Stacking of close-packed layers, with V₂, V₃, V₄, V₅ and V₆

An infinite stack of close-packed layers has each layer in position A, B or C, unlike the one below. Let δₖ be 1 if layers i − k and i have the same position, and 0 otherwise. The energy is the sum over i of w = V₂δ₂ + V₃δ₃ + V₄δ₄ + V₅δ₅ + V₆δ₆. Bound the least energy per layer, E₀, over all sequences, for (V₂, V₃, V₄, V₅, V₆) = (−8, −4, 2, 4, 3), (2, 2, 3, 2, 2) and (−2, −2, 1, 1, 2).

Call a layer h if its two neighbours have the same position, and c otherwise. Then δ₂ = 1 after h, δ₃ = 1 after cc, δ₄ = 1 after chc, hch or hhh, δ₅ = 1 after ccch, cchh, chhc, hccc or hhcc and δ₆ = 1 after ccccc, cchcc, chcch, chchh, chhhc, hcchc, hchch, hchhh, hhchc, hhhch or hhhhh. A sequence is a walk v → v′ on 16 states, the last four symbols, and w(x) is the cost of appending x. For any function u, u(v′) − u(v) telescopes, so E₀ ≥ min [w + u(v′) − u(v)] over all steps. Any cycle's mean cost is an upper bound, and the best u reaches the minimum mean cycle.

For (−8, −4, 2, 4, 3), no step is cheaper than appending h to hhcc, so E₀ ≥ −8. Howard's policy iteration chooses one step p from each state, at first the cheapest. It keeps the best cycle, reroutes the states that miss it, and solves u(v) = w − (cycle mean) + u(v′) along p. The next round takes the steps of least w + u(v′). The table gives each round's p, after rerouting, and its u.

v | w(c) | w(h) | p₁ | u₁ | p₂ | u₂ | p₃ | u₃ | p₄ | u₄ | p₅ | u₅
cccc | −1 | −4 | h | −8 | h | 0 | h | 0 | h | 0 | h | 0
ccch | 2 | −4 | h | −7 | h | 0 | h | 0 | h | 0 | h | 0
cchc | −1 | −6 | h | −8 | h | 5 | c | 2 | c | 2 | h | 0
cchh | 4 | −6 | h | −6 | h | 0 | h | 0 | h | 0 | h | 0
chcc | 0 | −5 | h | −9 | h | −1 | h | −1 | h | −1 | h | −1
chch | 2 | −5 | h | −5 | h | 7 | c | 5 | h | 2 | h | 2
chhc | 0 | −6 | h | −11 | c | 0 | c | 0 | h | −3 | h | −3
chhh | 3 | −6 | h | −3 | h | 2 | h | 2 | h | 2 | h | 2
hccc | −4 | −4 | c | −9 | c | 0 | c | 0 | c | 0 | c | 0
hcch | 5 | −4 | h | −7 | h | 0 | h | 0 | h | 0 | h | 0
hchc | −4 | −3 | c | −10 | c | −1 | c | −1 | c | −1 | c | −1
hchh | 4 | −3 | h | −3 | c | 8 | h | 3 | h | 3 | h | 3
hhcc | 0 | −8 | h | −12 | h | −4 | h | −4 | h | −4 | h | −4
hhch | 5 | −8 | h | −8 | h | 4 | h | −1 | h | −1 | h | −1
hhhc | 0 | −3 | h | −8 | c | 0 | c | 0 | c | 0 | c | 0
hhhh | 0 | −3 | h | 0 | c | 4 | c | 4 | c | 4 | c | 4

Gaps are relative to the full range of the energy per layer, from the minimum to the maximum mean cycle, 11/3.
Round 1: repeating (h) = 2H gives E₀ ≤ −3. The worst step, hhhh → hhhc, gives E₀ ≥ −8, a gap of 136%.
Round 2: repeating (hhcchh) = 18R gives E₀ ≤ −4. The worst step, hchh → chhh, gives E₀ ≥ −3 + 2 − 8 = −9, a gap of 136%.
Round 3: repeating (hhcchh) = 18R gives E₀ ≤ −4. A worst step, chch → hchh, gives E₀ ≥ −5 + 3 − 5 = −7, a gap of 82%.
Round 4: repeating (hhcchh) = 18R gives E₀ ≤ −4. The worst step, cchc → chch, gives E₀ ≥ −6 + 2 − 2 = −6, a gap of 55%.
Round 5: repeating (hhcchh) = 18R gives E₀ ≤ −4. Take u = u₅. Then no excess Δ = w + u(v′) − u(v) + 4 is negative:

v | u | Δ(c) | Δ(h)
cccc | 0 | 3 | 0
ccch | 0 | 6 | 0
cchc | 0 | 2 | 0
cchh | 0 | 5 | 0
chcc | −1 | 5 | 0
chch | 2 | 3 | 0
chhc | −3 | 3 | 0
chhh | 2 | 5 | 0
hccc | 0 | 0 | 0
hcch | 0 | 9 | 0
hchc | −1 | 0 | 4
hchh | 3 | 2 | 0
hhcc | −4 | 8 | 0
hhch | −1 | 9 | 0
hhhc | 0 | 0 | 0
hhhh | 4 | 0 | 1

Δ vanishes along hhhh → hhhc → hhch → hchh → chhh → hhhh, which repeats (chhhh), the polytype 15R with layers ABCBCBCACACABAB, so E₀ = (4V₂ + 3V₄ + 2V₆)/5 = −4. Other cycles, such as (cchhhh) = 18R, have no excess either. In all, 9 steps on 8 states lie on such cycles. The largest eigenvalue of their adjacency matrix is the root 1.1347 of x⁶ − x − 1, whose logarithm, 0.126, is the residual entropy per layer. Now vary V₄ alone. As E₀ is concave, certificates at the crossings and limits (not shown) prove the whole table.

a ground state | E₀ | range
(h) = 2H | V₄ − 5 | V₄ ≤ −1/2
(chhhh) = 15R | (3V₄ − 26)/5 | −1/2 ≤ V₄ ≤ 2
(cchhhh) = 18R | (V₄ − 14)/3 | 2 ≤ V₄ ≤ 8
(cchh) = 12R | −2 | V₄ ≥ 8

For (2, 2, 3, 2, 2), no step is cheaper than appending c to hhhh, so E₀ ≥ 0.

v | w(c) | w(h) | p₁ | u₁
cccc | 4 | 4 | h | 2
ccch | 3 | 4 | h | 1
cchc | 4 | 5 | c | 3
cchh | 2 | 5 | c | 0
chcc | 4 | 4 | c | 2
chch | 3 | 4 | h | 1
chhc | 4 | 5 | c | 1
chhh | 2 | 5 | c | 0
hccc | 2 | 4 | c | 1
hcch | 5 | 4 | h | 1
hchc | 2 | 7 | c | 1
hchh | 2 | 7 | c | 0
hhcc | 4 | 2 | h | 0
hhch | 5 | 2 | h | −1
hhhc | 4 | 7 | c | 1
hhhh | 0 | 7 | c | −2

Round 1: repeating (cchh) = 12R gives E₀ ≤ 3. Take u = u₁. Then no excess Δ = w + u(v′) − u(v) − 3 is negative:

v | u | Δ(c) | Δ(h)
cccc | 2 | 1 | 0
ccch | 1 | 2 | 0
cchc | 3 | 0 | 0
cchh | 0 | 0 | 2
chcc | 2 | 0 | 0
chch | 1 | 0 | 0
chhc | 1 | 0 | 0
chhh | 0 | 0 | 0
hccc | 1 | 0 | 1
hcch | 1 | 4 | 0
hchc | 1 | 0 | 4
hchh | 0 | 0 | 4
hhcc | 0 | 2 | 0
hhch | −1 | 4 | 0
hhhc | 1 | 0 | 2
hhhh | −2 | 0 | 4

Δ vanishes along hchh → chhc → hhch → hchh, which repeats (chh), the polytype 9R with layers ABCBCACAB, so E₀ = (2V₂ + V₄ + V₅)/3 = 3. Other cycles, such as (cchh) = 12R, have no excess either. In all, 7 steps on 6 states lie on such cycles. The largest eigenvalue of their adjacency matrix is the root 1.2207 of x⁴ − x − 1, whose logarithm, 0.199, is the residual entropy per layer. Now vary V₃ alone.

a ground state | E₀ | range
(c) = 3C | 2 + V₃ | V₃ ≤ 1/2
(cccch) = 10H | (11 + 3V₃)/5 | 1/2 ≤ V₃ ≤ 6/7
(cchh) = 12R | (10 + V₃)/4 | 6/7 ≤ V₃ ≤ 2
(chh) = 9R | 3 | V₃ ≥ 2

For (−2, −2, 1, 1, 2), no step is cheaper than appending c to hccc, so E₀ ≥ −2.

v | w(c) | w(h) | p₁ | u₁ | p₂ | u₂
cccc | 0 | −1 | h | 0 | h | 0
ccch | 1 | −1 | h | 0 | h | 0
cchc | 0 | −1 | h | 2 | c | 0
cchh | 1 | −1 | h | 0 | h | 0
chcc | −1 | 0 | c | −1 | c | −1
chch | 1 | 0 | h | 2 | c | 0
chhc | −1 | −1 | c | −1 | c | −1
chhh | 2 | −1 | h | 0 | h | 0
hccc | −2 | −1 | c | −1 | c | −1
hcch | 3 | −1 | h | 0 | h | 0
hchc | −2 | 1 | c | −2 | c | −2
hchh | 1 | 1 | c | 1 | c | 1
hhcc | −1 | −2 | h | −1 | h | −1
hhch | 3 | −2 | h | 0 | h | 0
hhhc | −1 | 1 | c | −1 | c | −1
hhhh | 0 | 1 | c | 0 | c | 0

Gaps are relative to the full range, 7/3.
Round 1: repeating (hhcchh) = 18R gives E₀ ≤ −1. A worst step, cchc → chcc, gives E₀ ≥ −1 − 2 = −3, a gap of 86%.
Round 2: repeating (hhcchh) = 18R gives E₀ ≤ −1. Take u = u₂. Then no excess Δ = w + u(v′) − u(v) + 1 is negative:

v | u | Δ(c) | Δ(h)
cccc | 0 | 1 | 0
ccch | 0 | 2 | 0
cchc | 0 | 0 | 0
cchh | 0 | 1 | 0
chcc | −1 | 0 | 2
chch | 0 | 0 | 2
chhc | −1 | 0 | 1
chhh | 0 | 2 | 0
hccc | −1 | 0 | 1
hcch | 0 | 4 | 0
hchc | −2 | 0 | 4
hchh | 1 | 0 | 1
hhcc | −1 | 0 | 0
hhch | 0 | 2 | 0
hhhc | −1 | 0 | 3
hhhh | 0 | 0 | 2

Δ vanishes along hhhh → hhhc → hhcc → hcch → cchh → chhh → hhhh, which repeats (cchhhh), the polytype 18R with layers ABCACACABCBCBCABAB, so E₀ = (4V₂ + V₃ + 2V₄ + 2V₅)/6 = −1. Other cycles, such as (cccchhhh) = 24R, have no excess either. In all, 10 steps on 9 states lie on such cycles. The largest eigenvalue of their adjacency matrix is the root 1.1049 of x⁸ − x² − 1, whose logarithm, 0.100, is the residual entropy per layer. Now vary V₃ alone.

a ground state | E₀ | range
(c) = 3C | 2 + V₃ | V₃ ≤ −11/3
(cccchh) = 18R | (1 + 3V₃)/6 | −11/3 ≤ V₃ ≤ −10/3
(cccchhhh) = 24R | (3V₃ − 2)/8 | −10/3 ≤ V₃ ≤ −2
(cchhhh) = 18R | (V₃ − 4)/6 | −2 ≤ V₃ ≤ 0
(chh) = 9R | −2/3 | V₃ ≥ 0